Weighted clusters for the SU(4) Heisenberg model on the line graph of the quartz net, J = (1, 1, 1)

SU(4) spins, each with four colours, sit on the infinite line graph of the quartz net (a site on each of its bonds, with two sites joined if those bonds meet). Its 3D cell has six sites (A1 to A6), and A6(1,0,1) is A6 shifted by (1,0,1) cells. Each cell's 18 bonds form three symmetry classes:
class 1, J₁ = 1: A1–A5, A1–A6(1,0,1), A2–A3, A2–A4, A3–A4(0,0,−1), A5–A6(1,0,0) (making chains)
class 2, J₂ = 1: A1–A4, A1–A4(1,1,0), A2–A5, A2–A5(−1,0,0), A3–A6, A3–A6(0,−1,0) (making chains)
class 3, J₃ = 1: A1–A2, A1–A3(1,1,1), A2–A6, A3–A5(−1,0,0), A4–A5, A4–A6(0,−1,1) (making chains)
H = Σ J Pᵢⱼ counts each bond once. Pᵢⱼ swaps two sites' colours. Bound the ground-state energy per site, e.

Bounds are rounded outwards (lower ones down, upper ones up), and a tiny safety margin can shift even round values. Gaps and percentages come from the printed numbers.

Let p₁, p₂, p₃ be the means of ⟨P⟩ over each class. Then e = p₁ + p₂ + p₃. The contents of Young diagrams with at most four rows show 2p₁ + 2p₂ + 2p₃ ≥ −3 on a six-arm star (A1, A2, A4, A5, A4(1,1,0), A6(1,0,1), A3(1,1,1)). Multiplying by 0.5 gives e ≥ −1.5000.

Any state bounds e from above. These repeat a unit along the given cell vectors, perhaps with commuting or disjoint gates on top, so that interval arithmetic can evaluate them on the infinite lattice.
optimized unit | repeated by | e ≤
twelve unentangled spins | (1,1,−1) (1,0,0) (0,1,1) | 10⁻⁶
three 8-site clusters | (1,2,0) (1,1,−2) (1,0,0) | −1.1403
three 8-site clusters joined by twelve 2-site gates | (1,2,0) (1,1,−2) (1,0,0) | −1.1403

For Anderson's cluster bound, spread one cell's total couplings, 6 for p₁, 6 for p₂ and 6 for p₃, over the matching terms in a cluster, to make an operator W. Averaged over its symmetry copies, ⟨W⟩ = 6e in the ground state, so e ≥ λ/6 for its lowest eigenvalue λ. The weights can be tuned, and other terms added with weights that cancel over equivalent places, since neither changes that average. These are five of 38 clusters tried with tuned weights, each the best trade-off of bound and simplicity in its size range, except IV, picked as a weaker contrast:
I, a triangle with two of its ten neighbours: A1, A2, A4, A5, A5(−1,0,0)
II, A1 with its six neighbours: A1, A5, A6(1,0,1), A4, A4(1,1,0), A2, A3(1,1,1)
III, a tetrahedron with four of its twelve neighbours: A1, A2, A4, A5, A3, A5(−1,0,0), A6, A6(1,0,0)
IV, a tetrahedron with four of its twelve neighbours: A1, A2, A4, A5, A3, A3(0,0,1), A6(1,0,0), A6(1,0,1)
V, a class-2 bond with its eight neighbours: A1, A4, A3(0,0,1), A6(1,0,1), A6(0,−1,1), A3(1,1,1), A1(−1,−1,0), A4(1,1,0), A2, A5

The table has certified lower bounds on e, with the number of free weights in brackets. The gap is from a row's best bound to the best trial state's energy, relative to 1.8903, that state's depth below the infinite-temperature energy 0.75.
cluster | sites | bonds by class | equal weights | tuned weights | added pair terms | added three-site terms | gap | seconds
I | 5 | 2+3+2 | −2.6462 | −2.2858 (4) | none free | −2.2858 (7) | 61% | 0.1
II | 7 | 4+4+4 | −2.2501 | −1.5001 (3) | none free | −1.5001 (6) | 19% | 0.3
III | 8 | 5+4+4 | −2.2341 | −1.5001 (10) | −1.5001 (16) | −1.5001 (43) | 19% | 0.9
IV | 8 | 6+2+2 | −2.2638 | −2.1195 (1) | none free | none free | 52% | 0.5
V | 10 | 6+6+6 | −2.1317 | −1.4965 (7) | −1.4963 (10) | not run | 19% | 7
On V, tuned weights close 64% of the gap from −2.1317 and added pair terms 0.020%. The 7 sites of II beat the 8 of IV by 0.6194.

Number the sites of II from 1 to 7. Each row's terms share its weight evenly.
for | terms | equal weight | mean in a ground state of that W | tuned weight
p₁ | 1–2, 1–3 | 3 | −0.500 | 6
p₁ | 4–6, 5–7 | 3 | −1.000 | 0
p₂ | 1–4, 1–5 | 3 | −0.500 | 6
p₂ | 2–6, 3–7 | 3 | −1.000 | 0
p₃ | 1–6, 1–7 | 3 | −0.500 | 6
p₃ | 2–4, 3–5 | 3 | −1.000 | 0
Equal weights let p₃ be −1.000 on 2–4 but −0.500 on the equivalent 1–6. Tuning gives these two terms the weights 0 and 3.0, and both means become −0.501 in a mixture of the tuned W's lowest states. For the Young diagrams [2,2,2,1], [3,2,1,1], [4,1,1,1], [3,3,1], [4,2,1], W's lowest levels are −9.0000, −9.0000, −9.0000, −6.0000, −6.0000, and no other sector goes below the least of them. With these rounded weights, interval Cholesky factorization proves W ≥ −9.0001, so e ≥ −1.5001.

The best lower bound is the table's entry for V with added pair terms, whose certificate isn't printed. So −1.4963 ≤ e ≤ −1.1403, which is 1.1403 to 1.4963 below the unentangled state's 0.
uncertified mean | optimum of cluster V | best trial state | difference × coefficient in e
p₁ | −0.5371 | −0.3905 | 0.1466
p₂ | −0.4220 | −0.3697 | 0.0523
p₃ | −0.5371 | −0.3801 | 0.1570
The last column adds up to 0.3559, which differs from cluster V's gap of 0.3560 owing to rounding.

Retuning cluster II, without added terms, at other values of J₃ gives these bounds, beside its uncertified means:
J₃ | e ≥ | p₁ | p₂ | p₃
0.25 | −1.3051 | −0.63 | −0.63 | −0.17
0.5 | −1.3543 | −0.62 | −0.62 | −0.23
0.75 | −1.4184 | −0.60 | −0.60 | −0.29
1.25 | −1.6754 | −0.38 | −0.38 | −0.73
1.5 | −1.8661 | −0.34 | −0.34 | −0.79
2 | −2.2886 | −0.25 | −0.25 | −0.89
Used as a trial state at another J₃, the original ground state has energy e + (p₃)(J₃ − 1), which can't be below that row's bound. Since e ≤ −1.1403, J₃ = 0.25 gives p₃ ≤ (−1.3051 + 1.1403)/(−0.75) ≤ 0.220.